A particle in a polyiamond of 43 triangles

·· ·· ·· ·· ·· ·· ·· ▲A ▼B ▲C ··
·· ·· ▲D ▼E ▲F ·· ▲G ▼H ▲I ·· ··
·· ·· ▼J ▲K ▼L ▲M ▼N ▲O ▼P ·· ··
▲Q ▼R ▲S ▼T ▲U ▼V ▲W ▼X ▲Y ·· ▲Z
·· ·· ▼a ▲b ▼c ▲d ▼e ▲f ▼g ▲h ▼i
▲j ▼k ▲l ▼m ·· ▼n ▲o ▼p ·· ▼q ··

These equilateral triangles of side 1 are joined along their common edges. Bound the lowest eigenvalue λ₁ of the continuum −∇² with hard walls. Which corners limit the accuracy?

Bounds are rounded outwards (lower ones down, upper ones up), and the tabulated levels μ are rounded down. Gaps come from the printed bounds.

The area is 43√3/4, so Faber–Krahn gives λ₁ ≥ 0.9757. Along the three lattice directions, chord lengths ℓ are at most (6, 5, 5) in U, V and c; (6, 5, 4) in M; (5, 5, 4) in W, d and e. Each chord costs at least π²/ℓ², |∇ψ|² is 2/3 of the three squared derivatives' sum, and no triangle, listed or not, has a smaller Σ1/ℓ² than the first, so λ₁ ≥ (2π²/3)(1/36 + 1/25 + 1/25) ≥ 0.7091.

Crouzeix–Raviart functions are linear on each triangle and match only at edge midpoints. Their lowest level μ obeys μu = 16u − 4s, where s sums u over the other edges of an edge's two triangles. By Collatz–Wielandt, the largest s/u for any positive u on the 50 inner edges bounds μ from below:

edge | u | s | s/u ≤
AB | 3 | 8 + 1 = 9 | 3.000
AH | 8 | 3 + 15 + 10 = 28 | 3.500
BC | 1 | 3 | 3.000
DE | 7 | 11 + 12 = 23 | 3.286
DJ | 11 | 7 + 33 = 40 | 3.637
EF | 12 | 7 + 35 = 42 | 3.500
FL | 35 | 12 + 52 + 64 = 128 | 3.658
GH | 15 | 8 + 36 + 10 = 54 | 3.600
GN | 36 | 15 + 64 + 51 = 130 | 3.612
HI | 10 | 8 + 15 + 12 = 35 | 3.500
IP | 12 | 10 + 32 = 42 | 3.500
JK | 33 | 11 + 52 + 58 = 121 | 3.667
KL | 52 | 35 + 33 + 58 + 64 = 190 | 3.654
KT | 58 | 33 + 52 + 51 + 75 = 211 | 3.638
LM | 64 | 35 + 52 + 64 + 83 = 234 | 3.657
MN | 64 | 36 + 64 + 83 + 51 = 234 | 3.657
MV | 83 | 64 + 64 + 88 + 87 = 303 | 3.651
NO | 51 | 36 + 64 + 32 + 54 = 186 | 3.648
OP | 32 | 12 + 51 + 54 = 117 | 3.657
OX | 54 | 51 + 32 + 71 + 42 = 196 | 3.630
QR | 7 | 24 | 3.429
RS | 24 | 7 + 51 + 29 = 87 | 3.625
ST | 51 | 58 + 24 + 29 + 75 = 186 | 3.648
Sa | 29 | 24 + 51 + 30 = 105 | 3.621
TU | 75 | 58 + 51 + 88 + 77 = 274 | 3.654
UV | 88 | 83 + 75 + 77 + 87 = 322 | 3.660
Uc | 77 | 75 + 88 + 54 + 65 = 282 | 3.663
VW | 87 | 83 + 88 + 71 + 77 = 319 | 3.667
WX | 71 | 54 + 87 + 77 + 42 = 260 | 3.662
We | 77 | 87 + 71 + 66 + 58 = 282 | 3.663
XY | 42 | 54 + 71 + 29 = 154 | 3.667
Yg | 29 | 42 + 39 + 25 = 106 | 3.656
Zi | 3 | 11 | 3.667
ab | 30 | 29 + 54 + 26 = 109 | 3.634
bc | 54 | 77 + 30 + 26 + 65 = 198 | 3.667
bm | 26 | 30 + 54 + 8 = 92 | 3.539
cd | 65 | 77 + 54 + 66 + 40 = 237 | 3.647
de | 66 | 77 + 65 + 40 + 58 = 240 | 3.637
dn | 40 | 65 + 66 + 15 = 146 | 3.650
ef | 58 | 77 + 66 + 39 + 30 = 212 | 3.656
fg | 39 | 29 + 58 + 30 + 25 = 142 | 3.642
fp | 30 | 58 + 39 + 13 = 110 | 3.667
gh | 25 | 29 + 39 + 11 + 10 = 89 | 3.560
hi | 11 | 3 + 25 + 10 = 38 | 3.455
hq | 10 | 25 + 11 = 36 | 3.600
jk | 1 | 3 | 3.000
kl | 3 | 1 + 8 = 9 | 3.000
lm | 8 | 26 + 3 = 29 | 3.625
no | 15 | 40 + 13 = 53 | 3.534
op | 13 | 30 + 15 = 45 | 3.462

So μ ≥ 16 − 4×11/3 = 4/3, from JK, VW, XY, Zi, bc and fp. Liu's bound 1/λ₁ ≤ 1/μ + (0.1893h)² allows for what such functions miss on triangles of side h. With h = 1 it gives λ₁ ≥ 1.272. From above, take a continuous piecewise linear ψ with these values on the lattice with h = 1/2, where dots lie on the wall:

                                 ·   ·   ·
                               ·   0   0   ·
             ·   ·   ·       ·   1   ·   ·   ·
           ·   2   2   ·   ·   3   2   ·
         ·   2   5   5   ·   6   5   2   ·
           ·   5  10  11  11  10   5   ·
     ·   ·   ·  10  16  18  16  11   ·       ·
   ·   0   3   8  15  19  20  16   9   ·   ·   ·
 ·   ·   ·   5  11  16  19  18  13   6   ·   0   ·
           ·   5   9  13  15  13   8   3   1   ·
     ·   ·   ·   3   ·   8   9   6   ·   1   ·
   ·   0   0   1   ·   ·   4   4   ·   ·   ·
 ·   ·   ·   ·   ·       ·   ·   ·       ·

With Σψ² = 5345 and Σψψ′ = 14227 over neighbouring pairs, λ₁ ≤ 32(16035 − 14227)/(16035 + 14227) ≤ 1.912. On finer meshes, the same two methods give:

h | edges | μ | lower | upper | gap/upper | time
1/2 | 229 | 1.577 | 1.555 | 1.900 | 18% | 20 ms
1/4 | 974 | 1.65715 | 1.651 | 1.783 | 7.4% | 30 ms
1/8 | 4012 | 1.6907 | 1.689 | 1.742 | 3.0% | 0.1 s
1/16 | 16280 | 1.7048 | 1.704 | 1.727 | 1.3% | 1.2 s (also bounding λ₂ to λ₅)

The finest mesh also proves λ₂ ≥ ρ = 3.76. For a normalized trial state u of energy Λ < ρ and a field σ with div σ = −Λu, let η² = ∫|σ − ∇u|². Lehmann–Goerisch gives 1/λ₁ ≤ 1/Λ + ρη²/(Λ²(ρ − Λ)).

degree | triangles | η² | lower | upper Λ | gap/upper | time
2 | 172 | 0.042 | 1.669 | 1.745 | 4.4% | 20 ms
4 | 172 | 0.0108 | 1.702 | 1.722 | 1.2% | 50 ms
2 | 392, graded | 0.0054 | 1.7100 | 1.7199 | 0.58% | 40 ms
4 | 612, graded | 5.1×10⁻⁵ | 1.715167 | 1.715261 | 0.0055% | 0.1 s

At a corner of angle θ, ψ grows as r to the power 180°/θ. With degree 4 and no grading, the small triangles that touch singular corners hold these shares of η²:

corner shared by | angle | exponent | share
FGLMN | 300° | 3/5 | 32.4%
bcdmn | 300° | 3/5 | 28.8%
JKRST | 300° | 3/5 | 21.0%
fghpq | 300° | 3/5 | 8.3%
OPXY | 240° | 3/4 | 3.9%
YZghi | 300° | 3/5 | 2.3%
abklm | 300° | 3/5 | 2.1%
QRSa | 240° | 3/4 | 0.6%
the other 13 together | – | – | 0.3%

The rest of the mesh holds 0.3%.